Counting the bound states of a well between two plateaus

A particle on the line has H = −d²/dx² + V with V = 2 tanh⁴x − (1/2) tanh³x + 4 tanh²x (ħ²/2m = 1). How many levels E₀ < E₁ < … lie below the continuum? Also enclose the highest of them.

Bounds are rounded outwards (lower ones down, upper ones up). Gaps and percentages come from the rounded numbers as printed.

Put t = tanh x ∈ (−1, 1), so that t′ = 1 − t² and V = 2t⁴ − t³/2 + 4t², which tends to 13/2 on the left and 11/2 on the right. The continuum starts at 11/2, which is also the min–max value of any level that doesn't exist.

The Rosen–Morse potential V₀ = 35t²/4 − t/2 has levels eₙ = 35/4 − (5/2 − n)² − (1/16)/(5/2 − n)² while 5/2 − n > 1/2, and a continuum from 33/4. Since
  V − V₀ + 11/4 = 2t⁴ − t³/2 − 19t²/4 + t/2 + 11/4 = (t + 1)(1 − t)[(t + 1)(5/2 − 2t) + 1/4] ≥ 0
min–max gives E₂ ≥ 33/4 − 11/4 = 11/2. So there are at most two levels.

Take φ = e^(x/4) sech x and the orthogonal χ = (t − 1/4)φ. Matrix elements are taken as (g, Hh) = ∫(g′h′ + Vgh). Averaging over the normalized φ², (n + 2)⟨tⁿ⁺¹⟩ = n⟨tⁿ⁻¹⟩ + (1/2)⟨tⁿ⟩, so ⟨t⟩ = 1/4, ⟨t²⟩ = 3/8, ⟨t³⟩ = 11/64, ⟨t⁴⟩ = 31/128, ⟨t⁵⟩ = 69/512 and ⟨t⁶⟩ = 187/1024. Then
  (φ, Hφ) = ⟨2t⁴ − t³/2 + 5t² − t/2 + 1/16⟩ = 31/64 − 11/128 + 15/8 − 1/8 + 1/16 = 283/128
  (φ, Hχ) = ⟨2t⁵ − t⁴ + 49t³/8 − 2t² − 13t/16 + 15/64⟩ = 69/256 − 31/128 + 539/512 − 3/4 − 13/64 + 15/64 = 185/512
  (χ, Hχ) = ⟨2t⁶ − 3t⁵/2 + 67t⁴/8 − 129t³/32 − 13t²/4 + 15t/16 + 225/256⟩ = 187/512 − 207/1024 + 2077/1024 − 1419/2048 − 39/32 + 15/64 + 225/256 = 2853/2048
  ‖χ‖² = ⟨t² − t/2 + 1/16⟩ = 3/8 − 1/8 + 1/16 = 5/16
The Ritz values solve (E − 283/128)(E − 2853/640) = 6845/16384, so E₀ ≤ 1067/320 − √((719/640)² + 6845/16384) < 2.039 and E₁ ≤ 1067/320 + √((719/640)² + 6845/16384) < 4.631. That is below 11/2, so the count is exactly two.

The Rosen–Morse potential V₀ = 6t² − t/4 has levels eₙ = 6 − (2 − n)² − (1/64)/(2 − n)² while 2 − n > √2/4, and a continuum from 23/4. Since
  V − V₀ + 8/15 = 2t⁴ − t³/2 − 2t² + t/4 + 8/15 = 2(t² − t/8 − 1/2)² + (1/32)(t + 1)(1 − t) + 1/480 ≥ 0
min–max gives E₁ ≥ 319/64 − 8/15 = 4273/960.

So 4.451 ≤ E₁ ≤ 4.631, a gap of 20% of its binding energy (0.888). Numerically (uncertified) E₁ ≈ 4.6122. On the same scale the lower bound misses it by 18%, and the upper by 2.1%.